A one-dimensional mixture of three Bose gases and one Fermi gas with contact repulsion

Spinless particles fill an infinite line, with ħ = 1, total density 1 and pair potentials λc δ(x − x′). We bound the ground-state energy per particle, E, at λ = 0.02, 0.2, 1 and 10.

Species | Density | Mass | c with A | c with B | c with C | c with D
A (boson) | 0.4 | 1 | 4 | 5 | 2 | 4
B (boson) | 0.1 | 2 | 5 | 8 | 7 | 0
C (boson) | 0.4 | 1 | 2 | 7 | 8 | 3
D (fermion) | 0.1 | 5 | 4 | 0 | 3 | –

Bounds on E and e(γ) are rounded outwards (lower ones down, upper ones up). Gaps come from the printed numbers.

A Lieb–Liniger gas of density n, inverse mass μ and coupling g has the energy density μn³e(γ)/2, with γ = g/(μn). Here e rises from γ at weak coupling to π²/3, and is enclosed from its integral equation, at the unrounded γ. The lowest state of any symmetry is bosonic, so this is a lower bound for any set of species that share μ and g. Split H into such pieces, where the μ's of those that hold a species add to at most its 1/mass, and the g's of those that hold a pair to at most its λc. The pieces' energies add to a lower bound. Like fermions never meet, so their coupling counts as ∞.

λ | Piece | n | μ | g | γ | e(γ) ≥ | Energy
0.02 | ABC | 0.9 | 0.24 | 0.04 | 0.185 | 0.1535 | 0.01343
0.02 | AD | 0.5 | 0.099 | 0.031 | 0.626 | 0.4410 | 0.00273
0.02 | BC | 0.5 | 0.258 | 0.081 | 0.628 | 0.4419 | 0.00713
0.02 | CD | 0.5 | 0.101 | 0.033 | 0.653 | 0.4565 | 0.00288
0.02 | A | 0.4 | 0.661 | 0.009 | 0.0340 | 0.03144 | 0.00067
0.02 | B | 0.1 | 0.002 | 0.039 | 195 | 3.223 | 3×10⁻⁶
0.02 | C | 0.4 | 0.401 | 0.006 | 0.0374 | 0.03442 | 0.00044
So E ≥ 0.0272. Unused coupling: AB 0.06, AD 0.049, BC 0.019, CD 0.027.
0.2 | ABC | 0.9 | 0.18 | 0.19 | 1.17 | 0.7209 | 0.0473
0.2 | ACD | 0.9 | 0.2 | 0.21 | 1.17 | 0.7181 | 0.0523
0.2 | BC | 0.5 | 0.32 | 0.83 | 5.19 | 1.799 | 0.0360
0.2 | A | 0.4 | 0.62 | 0.4 | 1.61 | 0.9074 | 0.0180
0.2 | C | 0.4 | 0.3 | 0.37 | 3.08 | 1.373 | 0.0132
So E ≥ 0.166. Unused coupling: AB 0.81, AD 0.59, BB 0.58, BC 0.38, CD 0.39.
1 | ABC | 0.9 | 0.5 | 1.6 | 3.56 | 1.488 | 0.2712
1 | ACD | 0.9 | 0.13 | 0.4 | 3.42 | 1.456 | 0.0690
1 | CD | 0.5 | 0.0664 | 1.6 | 48.2 | 3.033 | 0.0126
1 | A | 0.4 | 0.37 | 2 | 13.5 | 2.509 | 0.0297
1 | C | 0.4 | 0.3036 | 4.4 | 36.2 | 2.955 | 0.0287
1 | D | 0.1 | 0.0036 | ∞ | ∞ | 3.289 | 6×10⁻⁶
So E ≥ 0.411. Unused coupling: AB 3.4, AD 3.6, BB 6.4, BC 5.4, CD 1.
10 | ABC | 0.9 | 0.5 | 11 | 24.4 | 2.814 | 0.5129
10 | ACD | 0.9 | 0.2 | 4.3 | 23.9 | 2.804 | 0.2044
10 | AC | 0.8 | 0.3 | 4.7 | 19.6 | 2.713 | 0.2084
So E ≥ 0.925. Unused coupling: AA 20, AB 39, AD 35.7, BB 69, BC 59, CC 60, CD 25.7.

From above, a group of species shares one Lieb–Liniger wavefunction, with μ averaged over its particles and g over its pairs. Groups that overlap are independent, and add the mean field λc n n′ for each two of their species. Separate domains divide the line; n is then the density inside one, and its energy is weighted by its share.

λ | Group | Domain (share) | n | μ | g | γ | e(γ) ≤ | Energy
0.02 | A | 1 (0.87) | 40/87 | 1 | 0.08 | 0.174 | 0.1452 | 0.00614
0.02 | C | 1 (0.87) | 40/87 | 1 | 0.16 | 0.348 | 0.2687 | 0.01136
0.02 | D | 1 (0.87) | 10/87 | 0.2 | ∞ | ∞ | 3.290 | 0.00043
0.02 | B | 2 (0.13) | 10/13 | 0.5 | 0.16 | 0.416 | 0.3133 | 0.00463
Mean field adds 0.01379, so E ≤ 0.0364.
0.2 | A | 1 (0.83) | 40/83 | 1 | 0.8 | 1.66 | 0.9259 | 0.0430
0.2 | C | 1 (0.83) | 40/83 | 1 | 1.6 | 3.32 | 1.433 | 0.0666
0.2 | B | 2 (0.17) | 10/17 | 0.5 | 1.6 | 5.44 | 1.839 | 0.0159
0.2 | D | 2 (0.17) | 10/17 | 0.2 | ∞ | ∞ | 3.290 | 0.0114
Mean field adds 0.0771, so E ≤ 0.214.
1 | AC | 1 (0.87) | 80/87 | 1 | 4 | 4.35 | 1.654 | 0.5594
1 | B | 2 (0.13) | 10/13 | 0.5 | 8 | 20.8 | 2.743 | 0.0406
1 | D | 2 (0.13) | 10/13 | 0.2 | ∞ | ∞ | 3.290 | 0.0195
So E ≤ 0.620.
10 | AC | 1 (0.9) | 8/9 | 1 | 40 | 45.0 | 3.017 | 0.9535
10 | B | 2 (0.1) | 1 | 0.5 | 80 | 160 | 3.210 | 0.0803
10 | D | 2 (0.1) | 1 | 0.2 | ∞ | ∞ | 3.290 | 0.0329
So E ≤ 1.067.

Method | λ = 0.02 | λ = 0.2 | λ = 1 | λ = 10
E ≥, pieces of one species (0.03 s per λ) | 0.0156 | 0.085 | 0.162 | 0.205
E ≥, pieces of up to two species (0.09 s) | 0.0260 | 0.158 | 0.375 | 0.723
E ≥, pieces of up to three species (0.1 s) | 0.0272 | 0.166 | 0.411 | 0.925
E ≥, pieces of up to four species (0.1 s) | 0.0272 | 0.166 | 0.411 | 0.925
E ≤, all independent | 0.0373 | 0.302 | 1.243 | 11.006
E ≤, one group | 1.4311 | 1.432 | 1.432 | 1.432
E ≤, all apart | 0.0606 | 0.348 | 0.826 | 1.278
E ≤, best grouping | 0.0364 | 0.214 | 0.620 | 1.067
best gap/upper bound | 25% | 22% | 34% | 13%